A lower bound from overlapping impurity models for a 12-site piece of the triangular lattice in the Hubbard model

The sites, with one orbital each, lie on a triangular grid:

 1   2   3
   4   5   6   7
     8   9      10
          11  12

The 19 nearest-neighbour bonds are 1–2–3, 4–5–6–7, 8–9, 11–12, 1–4, 2–4, 2–5, 3–5, 3–6, 4–8, 5–8, 5–9, 6–9, 7–10, 9–11 and 10–12. The Hamiltonian is H = −t Σ hᵢⱼ + U Σ nᵢ↑nᵢ↓, where hᵢⱼ = Σσ (c†ᵢσ cⱼσ + h.c.) hops along a bond. Here t = 1 and U = 6, so energies are in units of t.

We bound E₀, the lowest energy of this finite lattice model with 12 electrons, by writing H as small impurity models plus free electrons.

Bounds are rounded outwards (lower ones down, upper ones up). Gaps and their percentages come from the printed numbers.

The one-electron levels are −3.842, −2, −1.369, −1.303, −0.618, 0, 1 (twice), 1.281, 1.618, 1.929 and 2.303, so 12 free electrons close a shell below a gap of 1.000. The best determinant found, which breaks spin symmetry with |n↑ − n↓| up to 0.89, gives −4.822 and a Lanczos vector of spin 0 over 853,776 determinants gives E₀ ≤ −6.306. The difference, 1.484, serves as the correlation energy.

Let P be the spin-summed density matrix of free electrons at a temperature τ. For τ = 1, the best of seven tried for single sites, the chemical potential is 0.15 and the occupations, each rounded from its full value, are 1.96, 1.79, 1.64, 1.62, 1.36, 1.07, 0.60 (×2), 0.49, 0.37, 0.29 and 0.21. In P, site i is tied to just one other orbital, its bath fᵢ ∝ Σ Pᵢⱼcⱼ over j ≠ i. Since 6n↑n↓ = 3(n − 1)² + 3(n − 1), we take from H, for each site, the two-orbital piece 3(nᵢ − 1)² − vΣσ(c†ᵢσfᵢσ + h.c.) + a(nᵢ − 1) + b(Σσ f†ᵢσfᵢσ − 1), with fᵢ normalized. What remains has no interaction, and the lowest energies of all the parts add up to a lower bound, although the fᵢ overlap. A piece's lowest energy is taken over all electron numbers. Below, fᵢ is row i of 100P, rounded and without its smallest entries, for the first of the equivalent sites; v, a and b are tuned; and the slack is the piece's mean in the symmetry-averaged trial state less its bound.

sites | fᵢ ∝ | v | a | b | energy ≥ | slack
1 | 36c₂ + 36c₄ − 6c₅ − 5c₃ − 5c₈ − 4c₆ − 4c₉ | 0.52 | −0.3 | −0.16 | −0.3258 | 0.127
2, 4 | 36c₁ + 34c₃ + 32c₄ + 28c₅ − 9c₉ − 8c₈ − 5c₆ − 3c₇ | 0.76 | −0.22 | −0.47 | −0.6390 | 0.189
3, 8 | 34c₂ + 33c₆ + 31c₅ − 10c₈ − 8c₄ − 6c₉ − 5c₁ − 3c₁₁ − 2c₇ − 2c₁₀ | 0.64 | −0.24 | −0.21 | −0.4720 | 0.184
5 | 31c₃ + 31c₈ + 29c₆ + 29c₉ + 28c₂ + 28c₄ − 6c₁ − 3c₇ − 3c₁₁ | 1.12 | −0.18 | −0.92 | −1.2298 | 0.254
6, 9 | 38c₇ + 33c₃ + 31c₉ + 29c₅ − 9c₄ − 6c₈ − 5c₂ − 4c₁ − 4c₁₂ − 2c₁₁ | 0.67 | −0.28 | −0.27 | −0.5114 | 0.190
7, 11 | 41c₁₀ + 38c₆ − 5c₁₁ − 3c₂ − 3c₅ − 3c₈ − 2c₃ − 2c₉ | 0.63 | −0.44 | −0.13 | −0.4623 | 0.116
10, 12 | 41c₇ + 41c₁₂ − 4c₉ − 2c₃ | 0.64 | −0.44 | −0.13 | −0.4753 | 0.111

The 12 pieces add up to at least −6.6756. H's one-body matrix less theirs has eigenvalues e = −0.184, 0.449, 0.540 (twice), 0.547, 0.548, 0.553, 0.554, 0.591, 0.783, 1.009 and 1.291, and the remainder is Σ e(n − 1) over those orbitals. With 12 electrons Σ e(n − 1) is at least −2.342, so E₀ ≥ −2.342 − 6.6756 = −9.0176. The 12 pieces' slacks add up to 1.961, which is 72% of the 2.7116 between this and the upper bound. The pieces take so much hopping that the gap at the Fermi level shrinks from 1.000 to almost nothing in the remainder.

With P unrounded, τ sets how far the baths reach. A piece can also be a bond with its baths (orthogonalized to it and each other), any one-body terms and tuned shares of U. Each bound is found and verified in about 0.2 s for sites and 2.0 s for bonds, and gaps are shares of the correlation energy.

τ | neighbours' share of Σ Pᵢⱼ², i ≠ j | E₀ ≥ from 12 sites | gap | E₀ ≥ from 19 bonds | gap
0.1 | 80% | −11.358 | 340% | −8.986 | 181%
0.2 | 83% | −10.984 | 315% | −8.854 | 172%
0.3 | 86% | −10.430 | 278% | −8.650 | 158%
0.5 | 91% | −9.574 | 220% | −8.324 | 136%
0.7 | 94% | −9.201 | 195% | −8.090 | 120%
1 | 97% | −8.989 | 181% | −7.859 | 105%
2 | 99.5% | −9.009 | 182% | −7.723 | 95%

Without baths, the bounds and gaps are −17.882 (780%) for sites, −14.628 (561%) for bonds, −10.248 (266%) for triples and −8.381 (140%) for connected sets of four. At best, −7.723 ≤ E₀ ≤ −6.306. At other U, the best of those temperatures give:

U | best determinant | E₀ ≤ | τ | E₀ ≥ from sites | gap | τ | E₀ ≥ from bonds | gap
0.5 | −16.7366 | −16.7777 | 0.1 | −16.8712 | 227% | 0.1 | −16.8107 | 80%
1 | −15.214 | −15.378 | 0.3 | −15.683 | 186% | 0.1 | −15.510 | 80%
2 | −12.178 | −12.841 | 0.5 | −13.716 | 132% | 0.5 | −13.305 | 70%
4 | −6.993 | −8.846 | 1 | −10.900 | 111% | 1 | −9.955 | 60%
8 | −3.676 | −4.823 | 2 | −7.567 | 239% | 2 | −6.205 | 120%